A renormalized lower bound for the spin-1 Heisenberg chain with rhombic anisotropy

Each site n ∈ ℤ has a spin Sₙ of length 1 (ħ = 1), and

H = Σₙ [Sₙ·Sₙ₊₁ − 0.25 [(Sˣₙ)² − (Sʸₙ)²]].

Bound the ground-state energy per site, e, by consistent marginals that a matrix-product tensor compresses.

Bounds are rounded outwards (lower ones down, upper ones up). Gaps come from the printed numbers.

Turning every second spin by π about y makes the summand −SˣₙSˣₙ₊₁ + SʸₙSʸₙ₊₁ − SᶻₙSᶻₙ₊₁ − 0.25 (Sˣₙ)² + 0.25 (Sʸₙ)², and all below is in that frame. Take the matrix-product state with A(+) = [[4, −3], [−3, 2]], A(0) = [[5, 0], [0, −2]] and A(−) = [[4, 3], [3, 2]]. On the entries 11, 12, 22 of a symmetric M, its transfer map M → ΣAMAᵀ is [[57, 0, 18], [0, 24, 0], [18, 0, 12]], with leading eigenvalue (69 + 9√41)/2 ≈ 63.31. Contracting with the fixed point [[0.740, 0], [0, 0.260]] (shown rounded) on both sides gives ⟨SˣₙSˣₙ₊₁⟩ = 0.7143, ⟨SʸₙSʸₙ₊₁⟩ = −0.2600, ⟨SᶻₙSᶻₙ₊₁⟩ = 0.3535, ⟨(Sˣₙ)²⟩ = 0.8224 and ⟨(Sʸₙ)²⟩ = 0.5361, so e ≤ −1.399. Bond dimension χ = 48 gives e ≤ −1.428. The best product state found has −1.129, which puts the correlation energy at about 0.299. Gaps to −1.428, in brackets below, are fractions of that.

Minimizing the energy over density matrices of a window whose left and right marginals agree gives e ≥ −2.014 on 2 sites (196%), −1.532 on 3 (35%), −1.522 on 4 (31%) and −1.466 on 5 (13%), the last in 1 s.

Beyond four sites, keep only ω = (1⊗W⊗1)ρ(1⊗W⊗1)ᵀ, of side 9χ², where W sends the inner spins to the product of their matrices: ++ → [[25, −18], [−18, 13]], +0 → [[20, 6], [−15, −4]], +− → [[7, 6], [−6, −5]], 0+ → [[20, −15], [6, −4]], 00 → [[25, 0], [0, 4]], 0− → [[20, 15], [−6, −4]], −+ → [[7, −6], [6, −5]], −0 → [[20, −6], [15, −4]], −− → [[25, 18], [18, 13]], and so on. If R and L multiply in one more spin's matrix on the right and on the left, the next length's ω′ ⪰ 0 has tr_right ω′ = (1⊗R)ω(1⊗R)ᵀ and tr_left ω′ = (L⊗1)ω(L⊗1)ᵀ. The state is also averaged over the rotation by π about z and the rotation by π about x, which the four-site ρ must respect. The true state meets all these conditions whatever the tensor, so each entry below is a lower bound on e. A column ends when it stalls, closes the gap or grows costly.

sites | side of ρ | the tensor above | a χ = 3 tensor with energy −1.419
6 | 729 | −1.464 (12%), 0.1 s | −1.462 (11%), 2 s
8 | 6561 | −1.455 (9.0%), 0.2 s | −1.449 (7.0%), 4 s
12 | 3¹² | −1.454 (8.7%), 0.4 s | −1.444 (5.4%), 9 s
16 | 3¹⁶ | −1.454 (8.7%), 0.6 s | −1.444 (5.4%), 14 s

Compression leaves a gap of 0.016 at best in this table, 2.4 times smaller than the 0.038 of five full sites. A random χ = 2 tensor gives −1.484 (19%) on 12 sites. Altogether −1.444 ≤ e ≤ −1.428. The lower bound comes from the table's entry for 16 sites and χ = 3, and the upper from the state with χ = 48, by separate certificates that are not printed.

uncertified mean, in the turned frame | optimum on 16 sites, χ = 3 | a trial state of large χ
SˣₙSˣₙ₊₁ | 0.6369 | 0.6702
SʸₙSʸₙ₊₁ | −0.3389 | −0.3129
SᶻₙSᶻₙ₊₁ | 0.4162 | 0.3860
(Sˣₙ)² | 0.7786 | 0.7998
(Sʸₙ)² | 0.5724 | 0.5611